A moment hierarchy for Fe₁₃ as a pair of 6-rings joined through a linking site

All 13 sites are Fe³⁺ (s = 5/2). H = Σ J Sᵢ·Sⱼ over 14 bonds (model values, cm⁻¹):
J = 50 on 1–13, 7–13
J = 40 on 1–2, 1–6, 2–3, 3–4, 4–5, 5–6, 7–8, 7–12, 8–9, 9–10, 10–11, 11–12
It has 1.3×10¹⁰ states and 8 site symmetries. Enclose its ground-state energy E₀.

Bounds are rounded outwards (lower ones down, upper ones up). Gaps and percentages come from the printed bounds.

Luttinger–Tisza. As a matrix, J + diag(μ) ⪰ 0 for μ = 130 on {1,7}, 80 on {2…6,8…12} and 100 on {13}. Then H + ½Σ μSᵢ² is a sum of squares, and E₀ ≥ −½Σ μ s(s+1) = −½(2×130×8.75 + 10×80×8.75 + 100×8.75) ≥ −5075.0. With s² instead, unentangled states have ⟨H⟩ ≥ −3625.0.

Or split H into solvable pieces and their symmetry images, and add up the minima. S(A) sums the spins on the sites A:
  40 S₁·S(2,6,13) ≥ −40×(5/2)×(15/2 + 1) = −850; likewise S₇·S(8,12,13)
  40 S₃·S(2,4) ≥ −40×(5/2)×(5 + 1) = −600; likewise S₅·S(4,6), S₉·S(8,10) and S₁₁·S(10,12)
  10 S₁₃·S(1,7) ≥ −10×(5/2)×(5 + 1) = −150
Pairs in several pieces get their full J: 40 + 10 = 50 on 1–13 (and pairs equivalent by symmetry). So E₀ ≥ −2×850 − 4×600 − 150 = −4250. Luttinger–Tisza's optimum would make 40 S₁·S(2,6,13) ≈ −1050, below its minimum.

Matrix-product states of spin 5/2 keeping 10, 30 and 100 multiplets (2 s) certify E₀ ≤ −4115.8, −4118.8 and −4118.8. From below, minimize ⟨H⟩ over moments that obey ⟨O†O⟩ ≥ 0 for O in a growing span of operators, and two commutator conditions that any ground state meets. Quadratics are Sᵢ·Sⱼ, Sᵢ×Sⱼ and the symmetric traceless tensors SᵢᵃSⱼᵇ (also with i = j). Gaps are relative to the best trial energy, −4118.8:
  the identity and the 13 spins, which is Luttinger–Tisza with the best μ (23 moments, <0.1 s): E₀ ≥ −5075.0, gap 23%
  + quadratics on the 14 bonds (134 moments, <0.1 s): E₀ ≥ −4166.8, gap 1.2%
  + quadratics on 31 pairs within distance 2 (317 moments, 0.2 s): E₀ ≥ −4137.1, gap 0.44%
  + quadratics on all 78 pairs (632 moments, 0.8 s): E₀ ≥ −4129.1, gap 0.25%
  + ⟨[H, Sᵢ·Sⱼ×Sₖ]⟩ = 0 (632 moments, 0.7 s): E₀ ≥ −4128.0, gap 0.22%
  + ⟨[O†, [H, O]]⟩ ≥ 0 (632 moments, 2 s): E₀ ≥ −4125.8, gap 0.17%
  + Sᵢ(Sⱼ·Sₖ) and Sᵢ·Sⱼ×Sₖ on connected sites (1169 moments, 3 s): E₀ ≥ −4120.1, gap 0.032%
So −316.94 ≤ E₀/13 ≤ −316.83. Entanglement gains at least −3625 + 4118.8 = 493.8 cm⁻¹, and the enclosure's width, 1.3, is 0.26% of that.

The quadratics gain 945.9 in reaching −4129.1. That bound falls to −4191.5 (7% of the gain lost) without Sᵢ·Sⱼ, falls to −4767.2 (67% of the gain lost) without Sᵢ×Sⱼ and falls to −4129.4 (under 1% of the gain lost) without the tensors.

Uncertified mean ⟨Sᵢ·Sⱼ⟩ in the last relaxation (trial state in brackets), for 31 of the 78 pairs:
  distance 1: −6.81 (−6.81) on 4 pairs like 1–2, −6.97 (−6.97) on 2 pairs like 1–13, −7.34 (−7.33) on 4 pairs like 2–3, −7.25 (−7.24) on 4 pairs like 3–4
  distance 2: 5.70 (5.70) on 4 pairs like 1–3, 5.42 (5.43) on 1–7, 5.92 (5.92) on 4 pairs like 2–4
  distance 3: −5.53 (−5.54) on 2 pairs like 1–4
  distance 4: 4.70 (4.71) on 4 pairs like 1–9
  distance 5: −4.63 (−4.65) on 2 pairs like 1–10
The pieces' gap of 3.2% arises as the trial state's unrounded correlations give 40 S₁·S(2,6,13) ≈ −824 against −850, 40 S₃·S(2,4) ≈ −583 against −600 and 10 S₁₃·S(1,7) ≈ −139 against −150.

With ⟨H⟩ at most the trial energy, quadratics and commutators certify that in any ground state ⟨Sᵢ·Sⱼ⟩, averaged over the 4 pairs like 1–2, is in [−6.88, −6.73], below the unentangled limit −6.25. Likewise 7.9 ≤ S(S+1) ≤ 10.1, so the total spin is 5/2. As no loop is frustrated, Lieb–Mattis agrees.